Elementary eigenfunctions of NLi⁹⁺ at E = −2

An electron in ℝ³ has H = −½Δ − 7/r_A − 3/r_B in atomic units, with A and B fixed R apart. In ξ = (r_A+r_B)/R and η = (r_B−r_A)/R, some eigenfunctions are an exponential times a polynomial. At which distances does that happen for axial angular momentum 0 and energy −2? Which levels are these, and what bounds follow at other R?

Bounds are rounded outwards (lower ones down, upper ones up). Slacks come from the printed bounds.

Put p = R and ψ = f(ξ)g(η). Then 2r_Ar_B(H + 2) acts on fg as X + Y, where
X = −(ξ²−1)∂² − 2ξ∂ + p²(ξ²−1) − 10pξ and Y = −(1−η²)∂² + 2η∂ + p²(1−η²) − 4pη,
the last coefficients being R times the charges' sum 10 and difference 4. A solution needs Xf = αf and Yg = −αg. With s = ξ − 1, X acts as follows on the powers of s that multiply e^(−ps):
1 → −8p − 8ps,
s → −2 + (−4p − 2)s − 6ps²,
s² → −8s − 6s² − 4ps³,
s³ → −18s² + (4p − 12)s³ − 2ps⁴,
s⁴ → −32s³ + (8p − 20)s⁴.
So it keeps polynomials of degree 4. In w = −η − 1, −Y has the same form, and keeps those of degree 1:
1 → −2p − 2pw,
w → −2 + (2p − 2)w.

The leading minors of α minus the first tridiagonal matrix are
α + 8p,
α² + 12pα + 2α + 32p²,
α³ + 12pα² + 8α² + 32p²α + 24pα + 12α − 192p²,
α⁴ + 8pα³ + 20α³ − 16p²α² + 64pα² + 108α² − 128p³α − 768p²α + 96pα + 144α − 1536p³ − 2304p²,
α⁵ + 40α⁴ − 80p²α³ + 508α³ − 2368p²α² + 2304α² + 1024p⁴α − 19968p²α + 2880α + 12288p⁴ − 46080p².
The leading minors of α minus the second tridiagonal matrix are
α + 2p,
α² + 2α − 4p².
Eliminating α, the two determinants share a root, for p ≠ 0, exactly when 25p⁶ − 1106p⁴ + 11452p² − 5880 = 0. That has 3 positive roots. The zeros of f on ξ > 1 and of g on |η| < 1 then say which level it is, by Sturm's theorem, and it is named after its united-atom limit.

p ≈ 0.7358, R₀ in [0.7358, 0.73581], α ≈ −2.78: f ≈ (ξ+0.72)(ξ−1.63)(ξ−3.65)(ξ−7.15)e^(−pξ) has 3 nodes and g ≈ (η−0.53)e^(pη) has one node, so this is 5pσ.
p ≈ 3.911, R₀ in [3.9107, 3.9108], α ≈ 6.89: f ≈ (ξ+0.91)(ξ−1.06)(ξ−1.35)(ξ−1.93)e^(−pξ) has 3 nodes and g ≈ (η+1.14)e^(pη) has no node, so this is 4sσ.
p ≈ 5.330, R₀ in [5.3295, 5.3296], α ≈ −11.71: f ≈ (ξ+0.96)(ξ+0.74)(ξ−1.07)(ξ−1.40)e^(−pξ) has 2 nodes and g ≈ (η−0.91)e^(pη) has one node, so this is 4pσ.

By the virial theorem the product RE falls along a level as R grows. So (−2)R₀/R is a lower bound at every R < R₀, and an upper bound at every R > R₀. Here it is beside enclosures from long Laguerre and Legendre series with proved tails, the slack being its distance from their nearer end:
level | R | bound | enclosure | slack/(−E)
5pσ | 0.7 | E ≥ −2.103 | [−2.013, −2.012] | 4.5%
5pσ | 0.8 | E ≤ −1.839 | [−1.978, −1.977] | 7.0%
4sσ | 3.7 | E ≥ −2.114 | [−2.017, −2.016] | 4.8%
4sσ | 4 | E ≤ −1.955 | [−1.994, −1.993] | 1.9%
4pσ | 5 | E ≥ −2.132 | [−2.026, −2.025] | 5.2%
4pσ | 5.5 | E ≤ −1.938 | [−1.989, −1.988] | 2.5%